Ground state of a quantum tree with nine Dirichlet ends

The wires are AB, BC, CD, DE, DF, DG, FH, GI, GJ, JK, JL, AO, AO, BO, CO, EO, EO, FO, KO, KO of length 1. On each, the Hamiltonian is −d²/dx². At an end marked O, ψ = 0. At the vertices A to L, ψ is continuous and its outgoing slopes add up to zero. Bound the lowest level λ₁.

Bounds are rounded outwards (lower ones down, upper ones up), and the tabulated energies are rounded up. Gaps come from the printed bounds.

The total length is 20, and cutting FH, GI or JL would isolate a part from O, so rearrangement onto an interval with one free end gives λ₁ ≥ π²/1600 ≥ 0.00616.

The torsion function w solves −w″ = 1. Its vertex values, named after the vertices, obey Σ(own − neighbour's)/ℓ = Σℓ/2, summed over a vertex's wires, of lengths ℓ:

6A − 2B = 3
−2A + 6B − 2C = 3
−2B + 6C − 2D = 3
−C + 4D − E − F − G = 2
−2D + 6E = 3
−2D + 6F − 2H = 3
−2D + 6G − 2I − 2J = 3
−2F + 2H = 1
−2G + 2I = 1
−2G + 6J − 2K − 2L = 3
−2J + 6K = 3
−2J + 2L = 1

So (A, B, C, D, E, F, G, H, I, J, K, L) = (412, 627, 860, 1344, 651, 1078, 1975, 1281, 2178, 1794, 801, 1997)/406.

wire | ℓ | w, with x from the first end | maximum | ∫w | ∫w²
AB | 1 | 206/203 + 209x/203 − x²/2 | 1.544 at B | 1.3629 | 1.88
BC | 1 | 627/406 + 218x/203 − x²/2 | 2.118 at C | 1.9146 | 3.69
CD | 1 | 430/203 + 687x/406 − x²/2 | 96/29 at D | 2.7976 | 7.95
DE | 1 | 96/29 − 35x/29 − x²/2 | 96/29 at D | 2.5402 | 6.70
DF | 1 | 96/29 − 9x/58 − x²/2 | 96/29 at D | 3.0661 | 9.44
DG | 1 | 96/29 + 417x/203 − x²/2 | 4.865 at G | 4.1708 | 17.60
FH | 1 | 77/29 + x − x²/2 | 3.155 at H | 2.9885 | 8.95
GI | 1 | 1975/406 + x − x²/2 | 5.3645 at I | 5.1979 | 27.04
GJ | 1 | 1975/406 + 11x/203 − x²/2 | 4.866 at x = 11/203 | 4.7250 | 22.34
JK | 1 | 897/203 − 395x/203 − x²/2 | 4.419 at J | 3.2791 | 11.25
JL | 1 | 897/203 + x − x²/2 | 4.919 at L | 4.7521 | 22.60
AO | 1 | 206/203 − 209x/406 − x²/2 | 1.015 at A | 0.5907 | 0.44
AO | 1 | 206/203 − 209x/406 − x²/2 | 1.015 at A | 0.5907 | 0.44
BO | 1 | 627/406 − 212x/203 − x²/2 | 1.544 at B | 0.8555 | 0.93
CO | 1 | 430/203 − 657x/406 − x²/2 | 2.118 at C | 1.1424 | 1.68
EO | 1 | 93/58 − 32x/29 − x²/2 | 1.603 at E | 0.8851 | 1.00
EO | 1 | 93/58 − 32x/29 − x²/2 | 1.603 at E | 0.8851 | 1.00
FO | 1 | 77/29 − 125x/58 − x²/2 | 77/29 at F | 1.4109 | 2.58
KO | 1 | 801/406 − 299x/203 − x²/2 | 1.973 at K | 1.0698 | 1.47
KO | 1 | 801/406 − 299x/203 − x²/2 | 1.973 at K | 1.0698 | 1.47

For a positive function, the least value of −w″/w is a lower bound (Barta), so λ₁ ≥ 1/max w ≥ 0.1864. As a trial state, w gives λ₁ ≤ ∫w/∫w² ≈ 45.295/150.45, at most 0.3011.

Grounding one more vertex (ψ = 0 there) gives a lowest level of at most λ₂. The new torsion function peaks at 5.321 for A, 5.191 for B, 4.748 for C, 7/2 for D, 4.888 for E, 4.627 for F, 89/39 for G, 5.029 for H, 3.342 for I, 2.672 for J, 9/2 for K and 3.908 for L. With G grounded it has A = 109/117, B = 101/78, C = 170/117, D = 61/39, E = 239/234, F = 139/78, H = 89/39, I = 1/2, J = 3/2, K = 1, L = 2 and peaks at H, so Barta gives λ₂ ≥ 0.438.

The energy of w is 45.295/150.45 ≈ 0.3011, and its variance is 20/150.45 − 0.3011² ≈ 0.0423. Temple's bound is 0.3011 − 0.0423/(0.438 − 0.3011), which leaves nothing. Each further step solves −v″ = w and replaces w by v. The table gives its energy and variance, and Temple's bound both with λ₂ ≥ 0.438 and with λ₂ ≥ 0.664, which an exact count of levels proves.

step | upper | variance | lower, with 0.438 | with 0.664 | smaller gap/upper | time so far
1 | 0.3011 | 0.0423 | no bound | 0.1845 | 39% | <1 ms
2 | 0.27271 | 0.00164 | 0.2627 | 0.2685 | 1.5% | 2 ms
3 | 0.270151 | 0.000177 | 0.26909 | 0.26970 | 0.17% | 6 ms
4 | 0.2698179 | 2.48×10⁻⁵ | 0.269670 | 0.269754 | 0.024% | 9 ms